Self-gravitating matter in 3D: 6 spin-polarized fermions

In the 3D continuum, with ħ = G = m = 1, 6 spin-polarized fermions have H = Σ pᵢ²/2 − Σ 1/rᵢⱼ, with 15 pairs. Bound the lowest energy E at zero total momentum.

Final and intermediate bounds are rounded outwards (lower ones down, upper ones up). Gaps come from the printed bounds.

1. Pairs. Since Σ pᵢ² = Σ (pᵢ − pⱼ)²/6, H is 1/3 of a sum over pairs of −∇² − 3/r, whose lowest even and odd levels are −9/4 and −9/16. Ignoring the Pauli principle, E ≥ −5·(9/4) = −11.25.
But all pairs are odd in space, and E ≥ −(1/3)(15·(9/16)) = −45/16 ≥ −2.813.

2. Each particle as a nucleus. Following Lévy-Leblond, H = Σᵢ Σⱼ (pⱼ²/10 − 1/(2rᵢⱼ)) over j ≠ i. For each i the other 5 are independent fermions with levels −5/(8n²), where n = 1, 2, 3, … has 1, 4, 9, … orbitals.
For six choices of i they fill the shells as 1, 4, and Σ 1/n² = 1 + 4/4 = 2.
So E ≥ −(5/8)·(6·2) = −7.5.

3. A determinant. Fill the unit oscillator's orbitals, labelled by Cartesian quanta: (0,0,0) (1,0,0) (0,1,0) (0,0,1) (2,0,0) (0,2,0) for all spins parallel. The pair distribution follows from the form factors ⟨a|e^(ik·r)|b⟩, quoted without e^(−x/2), where x = k²/2. Each mode contributes the Laguerre polynomial Lₙ(y) on the diagonal, and the squared modulus (m!/n!)y^(n−m)[Lₘ^(n−m)(y)]² between m < n quanta, with y half the square of that component of k.
Averaged over directions, the square of the diagonal form factors' sum is 36 − 28x + 8.2x² − 38x³/35 + 19x⁴/315.
Exchange removes the sum of all squared moduli, 6 + 1.8x² − 6x³/35 + 19x⁴/315.
Halving the rest, Σ⟨e^(ik·rᵢⱼ)⟩ = (15 − 14x + 3.2x² − 16x³/35)e^(−x). By Fourier transformation, xʲe^(−x) adds to ⟨rˢ⟩ the Gaussian's value times (−s/2)(1 − s/2)…(j − 1 − s/2).
In Σ⟨1/rᵢⱼ⟩ the powers of x count as 1, 1/2, 3/4, 15/8 times √(2/π), which gives (15 − 7 + 2.4 − 6/7)·√(2/π) ≥ 7.6140.
No particle can lose a quantum, so the centre of mass is in its ground state, and the relative motion has the oscillator energy 7 + 15/2 = 29/2, half of it kinetic.
The best dilation gives E ≤ −7.6140²/29 ≤ −1.999. Jensen's inequality with Σ⟨rᵢⱼ²⟩ = 87 would have given only −15³/(87·29) ≤ −1.337.

Result: −2.813 ≤ E ≤ −1.999. Relative to the trial state's total binding, 1.999, the gaps are 463% (pairs), 40.7% (even and odd pairs) and 275% (Lévy-Leblond). As bosons in one Gaussian, the 6 would reach −(15·√(2/π))²/15 ≤ −9.549, so the Pauli principle costs at least 6.736.

Second case. With ħ = G = m = 1, 6 fermions (5 up, 1 down) have H = Σ pᵢ²/2 − Σ 1/rᵢⱼ, with 15 pairs.

1. Pairs. Since Σ pᵢ² = Σ (pᵢ − pⱼ)²/6, H is 1/3 of a sum over pairs of −∇² − 3/r, whose lowest even and odd levels are −9/4 and −9/16. Ignoring the Pauli principle, E ≥ −5·(9/4) = −11.25.
The swaps of internal states sum to at least the total content (column − row) of the Young diagram with rows 5, 1, which is 10 − 1 = 9. So on average at least 12 pairs are odd in space, and E ≥ −(1/3)(3·(9/4) + 12·(9/16)) = −4.5.

2. Each particle as a nucleus. Following Lévy-Leblond, H = Σᵢ Σⱼ (pⱼ²/10 − 1/(2rᵢⱼ)) over j ≠ i. For each i the other 5 are independent fermions with levels −5/(8n²), where n = 1, 2, 3, … has 1, 4, 9, … orbitals.
For five choices of i they fill the shells as 2, 3, and Σ 1/n² = 2 + 3/4 = 11/4.
For one choice of i they fill the shells as 1, 4, and Σ 1/n² = 1 + 4/4 = 2.
So E ≥ −(5/8)·(5·(11/4) + 2) = −315/32 ≥ −9.844.

3. A determinant. Fill the unit oscillator's orbitals, labelled by Cartesian quanta: (0,0,0) (1,0,0) (0,1,0) (0,0,1) (2,0,0) for spin up; (0,0,0) for spin down. The squared form factors between different orbitals average to x/3 for (0,0,0)(1,0,0), (0,0,0)(0,1,0), (0,0,0)(0,0,1); x²/10 for (0,0,0)(2,0,0); x²/15 for (1,0,0)(0,1,0), (1,0,0)(0,0,1), (0,1,0)(0,0,1); 2x/3 − 0.4x² + x³/14 for (1,0,0)(2,0,0); x³/70 for (0,1,0)(2,0,0), (0,0,1)(2,0,0).
Averaged over directions, the square of the diagonal form factors' sum is 36 − 20x + 13x²/3 − 17x³/35 + x⁴/36.
Exchange removes the sum of all squared moduli, 5 + 1.4x² − 3x³/35 + x⁴/36 (spin up) and 1 (spin down).
Halving the rest, Σ⟨e^(ik·rᵢⱼ)⟩ = (15 − 10x + 22x²/15 − x³/5)e^(−x).
In Σ⟨1/rᵢⱼ⟩ the powers of x count as 1, 1/2, 3/4, 15/8 times √(2/π), which gives (15 − 5 + 1.1 − 3/8)·√(2/π) ≥ 8.5573.
No particle can lose a quantum, so the centre of mass is in its ground state, and the relative motion has the oscillator energy 5 + 15/2 = 25/2, half of it kinetic.
The best dilation gives E ≤ −8.5573²/25 ≤ −2.929. Jensen's inequality with Σ⟨rᵢⱼ²⟩ = 75 would have given only −15³/(75·25) = −1.8.

Result: −4.5 ≤ E ≤ −2.929. Relative to the trial state's total binding, 2.929, the gaps are 284% (pairs), 53.6% (even and odd pairs) and 236% (Lévy-Leblond). As bosons in one Gaussian, the 6 would reach −(15·√(2/π))²/15 ≤ −9.549, so the Pauli principle costs at least 5.049.